A lower bound worked in full for cyanodiacetylene (C₅HN), (4e, 4o)

The model geometry is linear, with these bond lengths in Å: C1–C2 1.21; C2–C3 1.35; C3–C4 1.22; C4–C5 1.36; C5–N 1.15; C1–H 1.05. H is the Coulomb Hamiltonian of 4 electrons in the 4 natural orbitals of a ¹A₁ CASSCF/def2-SVP solution, with 17 inner orbitals (13 a₁, 2 b₁, 2 b₂) kept full.

Orbitals (C2v labels; main atomic weights):
1 (b₁), 2 (b₂): π(C5–N); N 2p 52%, C5 2p 45%
3 (b₁), 4 (b₂): π*(C5–N); N 2p 47%, C5 2p 47%

With E_pq = Σ_σ a†_pσ a_qσ, and leaving out the constant energy of the nuclei and inner orbitals, H = Σ h_pq E_pq + ½ Σ (pq|rs)(E_pq E_rs − δ_qr E_ps). The integrals below, rounded to whole millihartrees (mEh), define this finite model, whose lower bounds say nothing about the continuum. Those not related to them by permutation symmetry are zero.
h₁₁ = −1969, h₂₂ = −1969, h₃₃ = −1573, h₄₄ = −1573, h₁₃ = −140, h₂₄ = −140
(11|11) = 524, (22|22) = 524, (33|33) = 561, (44|44) = 561, (11|22) = 482, (11|33) = 528, (11|44) = 490, (22|33) = 490, (22|44) = 528, (33|44) = 517
(12|12) = 21, (13|13) = 159, (14|14) = 15, (23|23) = 15, (24|24) = 159, (34|34) = 22
(11|13) = 52, (11|24) = 46, (12|14) = 3, (12|23) = 3, (12|34) = 19, (13|22) = 46, (13|24) = 128, (13|33) = 55, (13|44) = 49, (14|23) = 15, (14|34) = 3, (22|24) = 52, (23|34) = 3, (24|33) = 49, (24|44) = 55

Enclose its lowest singlet energy E by a trial state and a certificate short enough to check.

Energy bounds are rounded outwards (lower ones down, upper ones up), and floors on eigenvalues and the certificate's constant are rounded down. Gaps come from the printed energies.

The determinant Φ with occupations |2200⟩ has E₀ = 2h₁₁ + 2h₂₂ + (11|11) + (22|22) + 4(11|22) − 2(12|12) = −4942. These orthogonal functions have its spin:
E₃₁E₄₂Φ, with squared norm 4 and coupling to Φ 4(13|24) − 2(14|23) = 482
E₃₁²Φ/2, with coupling to Φ (13|13) = 159, lies −2h₁₁ + 2h₃₃ − (11|11) + (33|33) − 4(11|22) + 4(22|33) + 2(12|12) − 2(23|23) = 873 above it
E₄₂²Φ/2, with coupling to Φ (24|24) = 159
E₃₁²E₄₂²Φ/4, with coupling to Φ 0
On Φ and these, H − E₀ has the lower triangle [0; 482, 4698; 159, 474, 873; 159, 474, 0, 873; 0, 482, 159, 159, 1796]. The coefficients 1, −0.07, −0.14, −0.14, 0.04 give E ≤ −4942 − 84.0846/1.0604 ≤ −5021.29. Full CI, which is numerically exact, gives E ≤ −5023.525, so the correlation energy E₀ − E is 81.525 mEh.

On 4 electrons, H is a sum over pairs of K = (h + h′)/3 + v, where h and h′ act on the pair's two electrons and v is their repulsion. A singlet has on average 3 singlet and 3 triplet pairs. Each costs at least K's lowest eigenvalue for its spin (the D condition). The normalized pair 11 has 2×(−1969)/3 + 524 = −788.7, and 12 has (−1969 − 1969)/3 + 482 ± 21. Here are K's blocks, as rounded lower triangles, each with a floor on its eigenvalues that was proved by exact elimination.
Singlet 11, 13, 22, 24, 33, 44: [−788.7; 7.5, −493.7; 21.0, 4.2, −788.7; 4.2, 34.0, 7.5, −493.7; 159.0, 11.8, 15.0, 4.2, −487.7; 15.0, 4.2, 159.0, 11.8, 22.0, −487.7] ≥ −867.7
Singlet 12, 14, 23, 34: [−809.7; 2.3, −675.7; 2.3, 147.0, −675.7; 143.0, 5.3, 5.3, −509.7] ≥ −867.0
Triplet 12, 14, 23, 34: [−851.7; −3.7, −705.7; 3.7, −109.0, −705.7; 113.0, −0.7, 0.7, −553.7] ≥ −889.8
Triplet 13, 24: [−811.7; 4.0, −811.7] ≥ −815.7
So E ≥ −3×867.7 − 3×889.8 = −5272.5, a gap of 305% of the correlation energy.

Holes give the Q condition. The full shell has the Fock elements F₁₁ = −1969 + 524 + 2×482 − 21 + 2×528 − 159 + 2×490 − 15 = 1360, F₂₂ = −1969 + 524 + 2×482 − 21 + 2×490 − 15 + 2×528 − 159 = 1360, F₃₃ = −1573 + 561 + 2×528 − 159 + 2×490 − 15 + 2×517 − 22 = 1862, F₄₄ = −1573 + 561 + 2×490 − 15 + 2×528 − 159 + 2×517 − 22 = 1862, F₁₃ = 151 and F₂₄ = 151, and the energy tr(h + F) = −640. Its 4 holes have −F for h and the same repulsion, and form 3 singlet and 3 triplet pairs.
Singlet 11, 13, 22, 24, 33, 44: [−382.7; 2.4, −387.0; 21.0, 4.2, −382.7; 4.2, 34.0, 2.4, −387.0; 159.0, 6.6, 15.0, 4.2, −680.3; 15.0, 4.2, 159.0, 6.6, 22.0, −680.3] ≥ −760.5
Singlet 12, 14, 23, 34: [−403.7; −1.3, −569.0; −1.3, 147.0, −569.0; 143.0, 1.7, 1.7, −702.3] ≥ −759.8
Triplet 12, 14, 23, 34: [−445.7; −7.3, −599.0; 7.3, −109.0, −599.0; 113.0, −4.3, 4.3, −746.3] ≥ −784.1
Triplet 13, 24: [−705.0; 4.0, −705.0] ≥ −709.0
So E ≥ −640 − 3×760.5 − 3×784.1 = −5273.8, a gap of 307%.

Subtracting squares first does better. Let γ_pq = ⟨E_pq⟩ and Γ_pq,rs = Σ_στ ⟨a†_pσ a†_qτ a_sτ a_rσ⟩ = Γ_qp,sr = Γ_rs,pq in a real state, so that ⟨H⟩ = Σ h_pq γ_pq + ½ Σ (pr|qs) Γ_pq,rs. ‖B‖² is ⟨B†B⟩ summed over any spin components, P†_pq = a†_p↑a†_q↓ + a†_q↑a†_p↓ (one term if p = q), and σ_pq = a†_p σ a_q with Pauli's matrices.
s₁ = ‖E₂₄ + 0.95E₁₃ + 0.29E₃₁ + 0.28E₄₂‖² = 0.0841γ₁₁ + 0.0784γ₂₂ + 0.9025γ₃₃ + γ₄₄ + 0.9866Γ₁₃,₃₁ + 1.0784Γ₂₄,₄₂ + 0.551Γ₁₁,₃₃ + 1.112Γ₁₂,₃₄ + 2.0624Γ₁₄,₃₂ + 0.56Γ₂₂,₄₄
s₂ = ‖E₂₃ + 0.79E₁₄ + 0.06E₂₁‖² = 0.0036γ₁₁ + γ₃₃ + 0.6241γ₄₄ + 0.12γ₁₃ + 0.0036Γ₁₂,₂₁ + 0.6241Γ₁₄,₄₁ + Γ₂₃,₃₂ + 0.0948Γ₁₁,₂₄ + 0.12Γ₁₂,₂₃ + 1.58Γ₁₃,₄₂
s₃ = ‖E₁₃ − 0.97E₂₄ + 0.17E₁₁ − 0.17E₂₂‖² = 0.0289γ₁₁ + 0.0289γ₂₂ + γ₃₃ + 0.9409γ₄₄ + 0.34γ₁₃ + 0.3298γ₂₄ + 0.0289Γ₁₁,₁₁ − 0.0578Γ₁₂,₁₂ + Γ₁₃,₃₁ + 0.0289Γ₂₂,₂₂ + 0.9409Γ₂₄,₄₂ + 0.34Γ₁₁,₁₃ − 0.3298Γ₁₂,₁₄ − 0.34Γ₁₂,₃₂ − 1.94Γ₁₄,₃₂ + 0.3298Γ₂₂,₂₄
s₄ = ‖σ₂₄ + 0.39σ₁₃ − 0.16σ₄₂ − 0.11σ₃₁‖² = 0.0363γ₁₁ + 0.0768γ₂₂ + 0.4563γ₃₃ + 3γ₄₄ − 0.3284Γ₁₃,₁₃ − 0.1642Γ₁₃,₃₁ − 2.0512Γ₂₄,₂₄ − 1.0256Γ₂₄,₄₂ + 0.2574Γ₁₁,₃₃ + 0.3448Γ₁₂,₃₄ + 0.6896Γ₁₂,₄₃ − 1.6304Γ₁₄,₂₃ − 0.8152Γ₁₄,₃₂ + 0.96Γ₂₂,₄₄
s₅ = ‖E₁₂ + 0.95E₃₄ + 0.09E₁₄‖² = γ₂₂ + 0.9106γ₄₄ + 0.18γ₂₄ + Γ₁₂,₂₁ + 0.0081Γ₁₄,₄₁ + 0.9025Γ₃₄,₄₃ + 0.18Γ₁₂,₄₁ + 1.9Γ₁₄,₂₃ + 0.171Γ₁₄,₄₃
s₆ = ‖P†₁₁ + 0.18P†₂₂ + 0.15P†₃₃ + 0.08P†₄₄‖² = 1.0613 − γ₁₁ − 0.0324γ₂₂ − 0.0225γ₃₃ − 0.0064γ₄₄ + 0.5Γ₁₁,₁₁ + 0.0162Γ₂₂,₂₂ + 0.01125Γ₃₃,₃₃ + 0.0032Γ₄₄,₄₄ + 0.18Γ₁₁,₂₂ + 0.15Γ₁₁,₃₃ + 0.08Γ₁₁,₄₄ + 0.027Γ₂₂,₃₃ + 0.0144Γ₂₂,₄₄ + 0.012Γ₃₃,₄₄
s₇ = ‖E₁₃ − 0.95E₂₄ + 0.04E₄₂ − 0.03E₃₁‖² = 0.0009γ₁₁ + 0.0016γ₂₂ + γ₃₃ + 0.9025γ₄₄ + 1.0009Γ₁₃,₃₁ + 0.9041Γ₂₄,₄₂ − 0.06Γ₁₁,₃₃ + 0.137Γ₁₂,₃₄ − 1.9024Γ₁₄,₃₂ − 0.076Γ₂₂,₄₄
s₈ = ‖P†₂₂ − 0.2P†₁₁ + 0.13P†₄₄ + 0.02P†₃₃‖² = 1.0573 − 0.04γ₁₁ − γ₂₂ − 0.0004γ₃₃ − 0.0169γ₄₄ + 0.02Γ₁₁,₁₁ + 0.5Γ₂₂,₂₂ + 0.0002Γ₃₃,₃₃ + 0.00845Γ₄₄,₄₄ − 0.2Γ₁₁,₂₂ − 0.004Γ₁₁,₃₃ − 0.026Γ₁₁,₄₄ + 0.02Γ₂₂,₃₃ + 0.13Γ₂₂,₄₄ + 0.0026Γ₃₃,₄₄
s₉ = ‖E₁₄ − 0.08E₁₂‖² = 0.0064γ₂₂ + γ₄₄ − 0.16γ₂₄ + 0.0064Γ₁₂,₂₁ + Γ₁₄,₄₁ − 0.16Γ₁₂,₄₁
s₁₀ = ‖E₁₄ − 0.79E₂₃ + 0.1E₂₁‖² = 0.01γ₁₁ + 0.6241γ₃₃ + γ₄₄ − 0.158γ₁₃ + 0.01Γ₁₂,₂₁ + Γ₁₄,₄₁ + 0.6241Γ₂₃,₃₂ + 0.2Γ₁₁,₂₄ − 0.158Γ₁₂,₂₃ − 1.58Γ₁₃,₄₂

In ⟨H⟩ − 205s₁ − 44.6s₂ − 15s₃ − 36s₄ − 51.1s₅ − 119s₆ − 56s₇ − 14s₈ − 15.9s₉ − 1.2s₁₀, these coefficients change:
constant: −1.0613×119 − 1.0573×14 ≥ −141.1
γ₁₁: −1969 − 0.0841×205 − 0.0036×44.6 − 0.0289×15 − 0.0363×36 + 119 − 0.0009×56 + 0.04×14 − 0.01×1.2 ≈ −1868.64
γ₂₂: −1969 − 0.0784×205 − 0.0289×15 − 0.0768×36 − 51.1 + 0.0324×119 − 0.0016×56 + 14 − 0.0064×15.9 ≈ −2021.71
γ₃₃: −1573 − 0.9025×205 − 44.6 − 15 − 0.4563×36 + 0.0225×119 − 56 + 0.0004×14 − 0.6241×1.2 ≈ −1888.11
γ₄₄: −1573 − 205 − 0.6241×44.6 − 0.9409×15 − 3×36 − 0.9106×51.1 + 0.0064×119 − 0.9025×56 + 0.0169×14 − 15.9 − 1.2 ≈ −2041.12
γ₁₃: −280 − 0.12×44.6 − 0.34×15 + 0.158×1.2 ≈ −290.26
γ₂₄: −280 − 0.3298×15 − 0.18×51.1 + 0.16×15.9 ≈ −291.6
Γ₁₁,₁₁: 262 − 0.0289×15 − 0.5×119 − 0.02×14 ≈ 201.79
Γ₁₂,₁₂: 482 + 0.0578×15 ≈ 482.87
Γ₁₂,₂₁: 21 − 0.0036×44.6 − 51.1 − 0.0064×15.9 − 0.01×1.2 ≈ −30.37
Γ₁₃,₁₃: 528 + 0.3284×36 ≈ 539.82
Γ₁₃,₃₁: 159 − 0.9866×205 − 15 + 0.1642×36 − 1.0009×56 ≈ −108.39
Γ₁₄,₄₁: 15 − 0.6241×44.6 − 0.0081×51.1 − 15.9 − 1.2 ≈ −30.35
Γ₂₂,₂₂: 262 − 0.0289×15 − 0.0162×119 − 0.5×14 ≈ 252.64
Γ₂₃,₃₂: 15 − 44.6 − 0.6241×1.2 ≈ −30.35
Γ₂₄,₂₄: 528 + 2.0512×36 ≈ 601.84
Γ₂₄,₄₂: 159 − 1.0784×205 − 0.9409×15 + 1.0256×36 − 0.9041×56 ≈ −89.89
Γ₃₃,₃₃: 280.5 − 0.01125×119 − 0.0002×14 ≈ 279.16
Γ₃₄,₄₃: 22 − 0.9025×51.1 ≈ −24.12
Γ₄₄,₄₄: 280.5 − 0.0032×119 − 0.00845×14 ≈ 280
Γ₁₁,₁₃: 104 − 0.34×15 = 98.9
Γ₁₁,₂₂: 21 − 0.18×119 + 0.2×14 = 2.38
Γ₁₁,₂₄: 6 − 0.0948×44.6 − 0.2×1.2 ≈ 1.53
Γ₁₁,₃₃: 159 − 0.551×205 − 0.2574×36 − 0.15×119 + 0.06×56 + 0.004×14 ≈ 22.34
Γ₁₁,₄₄: 15 − 0.08×119 + 0.026×14 ≈ 5.84
Γ₁₂,₁₄: 92 + 0.3298×15 ≈ 96.95
Γ₁₂,₂₃: 6 − 0.12×44.6 + 0.158×1.2 ≈ 0.84
Γ₁₂,₃₂: 92 + 0.34×15 = 97.1
Γ₁₂,₃₄: 256 − 1.112×205 − 0.3448×36 − 0.137×56 ≈ 7.96
Γ₁₂,₄₁: 6 − 0.18×51.1 + 0.16×15.9 ≈ −0.65
Γ₁₂,₄₃: 30 − 0.6896×36 ≈ 5.17
Γ₁₃,₄₂: 30 − 1.58×44.6 + 1.58×1.2 ≈ −38.57
Γ₁₄,₂₃: 38 + 1.6304×36 − 1.9×51.1 ≈ −0.4
Γ₁₄,₃₂: 256 − 2.0624×205 + 1.94×15 + 0.8152×36 + 1.9024×56 ≈ −1.81
Γ₁₄,₄₃: 6 − 0.171×51.1 ≈ −2.74
Γ₂₂,₂₄: 104 − 0.3298×15 ≈ 99.05
Γ₂₂,₃₃: 15 − 0.027×119 − 0.02×14 ≈ 11.51
Γ₂₂,₄₄: 159 − 0.56×205 − 0.96×36 − 0.0144×119 + 0.076×56 − 0.13×14 ≈ 10.36
Γ₃₃,₄₄: 22 − 0.012×119 − 0.0026×14 ≈ 20.54
Sharing each, unrounded, among its equal moments gives new integrals, and a new K.
Singlet 11, 13, 22, 24, 33, 44: [−842.19; 1.52, −820.82; 2.38, 4.24, −842.53; 1.08, −0.29, 1.31, −842.33; 22.34, 9.37, 11.51, 4.24, −700.42; 5.84, 4.24, 10.36, 9.05, 20.54, −800.75] ≥ −845.86
Singlet 12, 14, 23, 34: [−844.29; −0.45, −843.60; 0.59, −1.10, −843.62; 6.56, −0.75, 3.40, −816.86] ≥ −845.88
Triplet 12, 14, 23, 34: [−783.54; 0.20, −782.91; 0.25, 0.71, −782.92; 1.39, 1.99, 2.60, −768.62] ≥ −783.68
Triplet 13, 24: [−604.04; 38.29, −662.54] ≥ −681.48
So E ≥ −141.1 − 3×845.88 − 3×783.68 = −5029.78, a gap of 7.7%, and with the short trial state −5029.78 ≤ E ≤ −5021.29.

What each square buys, with the weights optimized afresh each time:
square | E ≥ with those up to it | E ≥ with all but it
s₁ | −5077.3 | −5253
s₂ | −5073.6 | −5041.2
s₃ | −5071.4 | −5036.1
s₄ | −5069.1 | −5038.4
s₅ | −5067.6 | −5069.1
s₆ | −5040.4 | −5067.5
s₇ | −5036.7 | −5036.9
s₈ | −5031.6 | −5036.1
s₉ | −5029.7 | −5031.3
s₁₀ | −5029.6 | −5029.7

A semidefinite program over all squares of aa, a†a† and a†a (DQG) certifies −5026.17 (a gap of 3.2%, in 0.02 s). Adding T1 and T2′, the sums of two squares of cubic operators whose three-electron terms cancel, gives −5024.316 (a gap of 0.97%, in 0.04 s).